Heat-bath dynamics of the paths of a 3-state Markov chain

A doubly infinite sequence of the letters a, b, c is a stationary Markov chain, whose transition matrix is [[2,2,2], [5,1,0], [4,2,0]]/6. At rate 1 each site is redrawn given all the others. Bound the generator's gap Δ in equilibrium.

All bounds are rounded outwards (lower ones down, upper ones up). The percentage width comes from the printed bounds, as does the percentage after “at least”, which is rounded down.

Minus the generator is H = Σhᵢ, with projectors hᵢ = 1 − (conditional average over site i). In each context, with a dot for that site, the odds of a:b:c are
2:5:4 in a·a
2:1:2 in a·b
2:1:0 in b·a
10:1:0 in b·b
4:5:0 in c·a
4:1:0 in c·b
Elsewhere its value is forced.
The moves connect all fillings of 2 or more sites, so only constants are invariant.

Path coupling gives Δ ≥ κ if a one-site difference between two copies always heals faster, by κ, than it spreads. The same update rule extends to forbidden configurations, so the copies may pass through those. The difference heals at rate 1, and spreads at the total variation by which it shifts a neighbour's law. When the site beyond is a, b, c, that is:
difference | left | right | worst total
a/b | 14/55, 8/33, 16/45 | 16/33, 28/55, 0 | 428/495
a/c | 9/11, 1/3, 5/9 | 4/11, 2/5, 0 | 67/55
b/c | 3/5, 1/11, 1/5 | 2/9, 6/55, 0 | 37/45
So κ = 1 − 67/55 = −12/55, which fails.

On 2 free sites (in parentheses) between fixed ones, the slowest blocks of H are
a(aa,ab,ac,ba,bb,ca,cb)a: [[810,−225,−180,−225,0,−180,0], [−90,567,−180,0,−99,0,−198], [−90,−225,315,0,0,0,0], [−90,0,0,435,−165,−180,0], [0,−198,0,−330,726,0,−198], [−90,0,0,−225,0,590,−275], [0,−198,0,0,−99,−220,517]]/495, characteristic polynomial x(x − 2)²(5445x⁴ − 21780x³ + 30862x² − 18164x + 3685), eigenvalues 0, 0.450, 0.829, 1.17, 1.55, …
a(aa,ab,ac,ba,bb,ca,cb)b: [[78,−11,−22,−25,0,−20,0], [−22,77,−22,0,−11,0,−22], [−22,−11,33,0,0,0,0], [−10,0,0,35,−5,−20,0], [0,−22,0,−50,94,0,−22], [−10,0,0,−25,0,46,−11], [0,−22,0,0,−11,−44,77]]/55, characteristic polynomial x(x − 2)²(15125x⁴ − 60500x³ + 85380x² − 49760x + 9827), eigenvalues 0, 0.416, 0.882, 1.12, 1.58, …

A short certificate, checked exactly, is M = 0.46{h₁,h₂} + 0.54{h₂,h₃} + {h₁,h₃} + ΣᵢΣ_P aᵢ(P) Pᵢ ≥ 0, where h = ΣP, with one projector P for each context:
context | a₁, a₂, a₃ | 1 − Σa
a·a | 0.2, 0.41, 0.26 | 0.13
a·b | 0.18, 0.42, 0.27 | 0.13
b·a | 0.2, 0.6, 0.07 | 0.13
b·b | 0.35, 0.5, 0.02 | 0.13
c·a | 0.2, 0.5, 0.17 | 0.13
c·b | 0.25, 0.45, 0.17 | 0.13
The anticommutators have total weight 1 at each distance up to 2, as in H², and farther terms commute and have products ≥ 0. So the translates of M add up to at most H² − 0.13H, and Δ ≥ 0.13.

The transfer matrix on a, b, c is [[2,2,2], [5,1,0], [4,2,0]]/6. From (3x + 1)(6x + 1)(x − 1) = 0 its top eigenvalue is 1, with left vector (15, 8, 5) and right (1, 1, 1). So P(aa) = 5/28, P(ab) = 5/28, P(ac) = 5/28, P(ba) = 5/21, P(bb) = 1/21, P(ca) = 5/42, P(cb) = 5/84.

Upper bounds. A test function Σₓe^(ikx)uₓ gives Δ ≤ f/S, its Dirichlet form over its variance, per site. Below, [w] is 1 where the string w occurs and 0 elsewhere. For u = [a] at k = π, f sums probability × rate × |change|² over one direction of each move that contributes: (c→a)a 5/42 × 2/11 × 1; (c→a)b 5/84 × 2/5 × 1; a(b→a)a 25/168 × 2/11 × 1; a(b→a)b 5/168 × 2/5 × 1; b(b→a)a 5/126 × 2/3 × 1; b(b→a)b 1/126 × 10/11 × 1; c(b→a)a 25/504 × 4/9 × 1; c(b→a)b 5/504 × 4/5 × 1. S is the Fourier sum of the covariances at all distances, and both come from unrounded values. The best few distinct bounds from each length of string, with k the best multiple of π/2 or π/3 for each u:
u | mean | covariance at distance 0, 1, … | k | S | f | Δ ≤
[a] | 15/28 | 195/784, −85/784, 95/2352 | π | 33/56 | 0.148 | 0.252
[c] | 5/28 | 115/784, −25/784, 55/7056 | π | 13/56 | 103/924 | 206/429
[a] − [b] | 1/4 | 85/112, −85/336, 85/1008 | π | 85/56 | 0.522 | 0.344
[a] − [c] | 5/14 | 115/196, −145/588, 40/441 | π | 19/14 | 1249/3564 | 0.259
[ac] | 5/28 | 115/784, −25/784, 55/7056 | π | 13/56 | 103/924 | 206/429
[ca] | 5/42 | 185/1764, −25/1764, 65/5292 | π | 11/63 | 0.1057 | 0.606
[aba] | 25/168 | 0.127, −625/28224, 0.0192 | π | 475/2016 | 115/756 | 184/285
[aca] | 5/42 | 185/1764, −25/1764, 65/5292 | π | 11/63 | 0.1057 | 0.606
Optimizing u on 2, 3, 4, 5, 6 sites (4, 10, 24, 58, 140 parameters, 0.1 s) gives Δ ≤ 0.2393, 0.23074, 0.230535, 0.230528, 0.230527 at k = π.

Lower bounds. Let εₘ be the least nonzero level of m consecutive terms with the worst fixed boundary. Terms more than 1 apart commute, so their products are ≥ 0, and ‖h‖ ≤ 1. Squaring the block and adding its translates, as Knabe did, then gives Δ ≥ (mεₘ − 1)/(m − 1). Gosset and Mozgunov's weights j(m + 1 − j) on the terms give (28/27)(ε₆ − 3/28) at m = 6. More flexibly, a semidefinite program makes Σᵢⱼhᵢhⱼ/(m − |i − j|) − γΣhᵢ/m + Y⊗1 − 1⊗Y ≥ 0 on the block, where Y acts on the excited states of m − 1 terms, within each class of strings that they connect. Over all translates Y cancels and only distant products are missing, so H² ≥ γH and Δ ≥ γ.
m | largest matrix | εₘ ≥ | that boundary | Knabe | Gosset–Mozgunov | unknowns in Y | γ | seconds
2 | 7 | 0.4159 | a…b | none | none | 10 | 0.109 | 0.04
3 | 17 | 0.3340 | c…b | 0.001 | 0.0472 | 87 | 0.2242 | 0.06
4 | 41 | 0.2969 | c…b | 0.0625 | 0.115 | 577 | 0.23014 | 0.2
5 | 99 | 0.2757 | c…b | 0.0946 | 0.145 | 3532 | 0.230493 | 8
6 | 239 | 0.2639 | c…b | 0.116 | 0.162 | – | not run | 0.1

What mattered at m = 4. Each version of that inequality is limited by a worst block state (uncertified), whose products at distance 0, 1, … add up to about the best γ, in units of its energy. With Y = 0 it has 12, 34, 38, 16% of its energy on successive terms, whereas Y forces equal shares.
version | % of its energy in the leading contexts | products by distance | γ
Y = 0 | a·b: 36, a·a: 32, c·a: 13, b·a: 10, the rest: 9 | 1.0000, −0.9571, 0.0349, 0.0004 | 0.0782
no products beyond distance 1 | a·a: 39, a·b: 36, b·a: 10, c·a: 7, the rest: 8 | 1.000, −0.844 | 0.156
full | a·a: 37, a·b: 34, b·a: 11, c·a: 9, the rest: 9 | 1.000, −0.804, 0.034, 0.001 | 0.23014

So 0.230493 ≤ Δ ≤ 0.230527, a width of 0.015% of the upper bound. The level ε₆ exceeds Δ by at least 14%.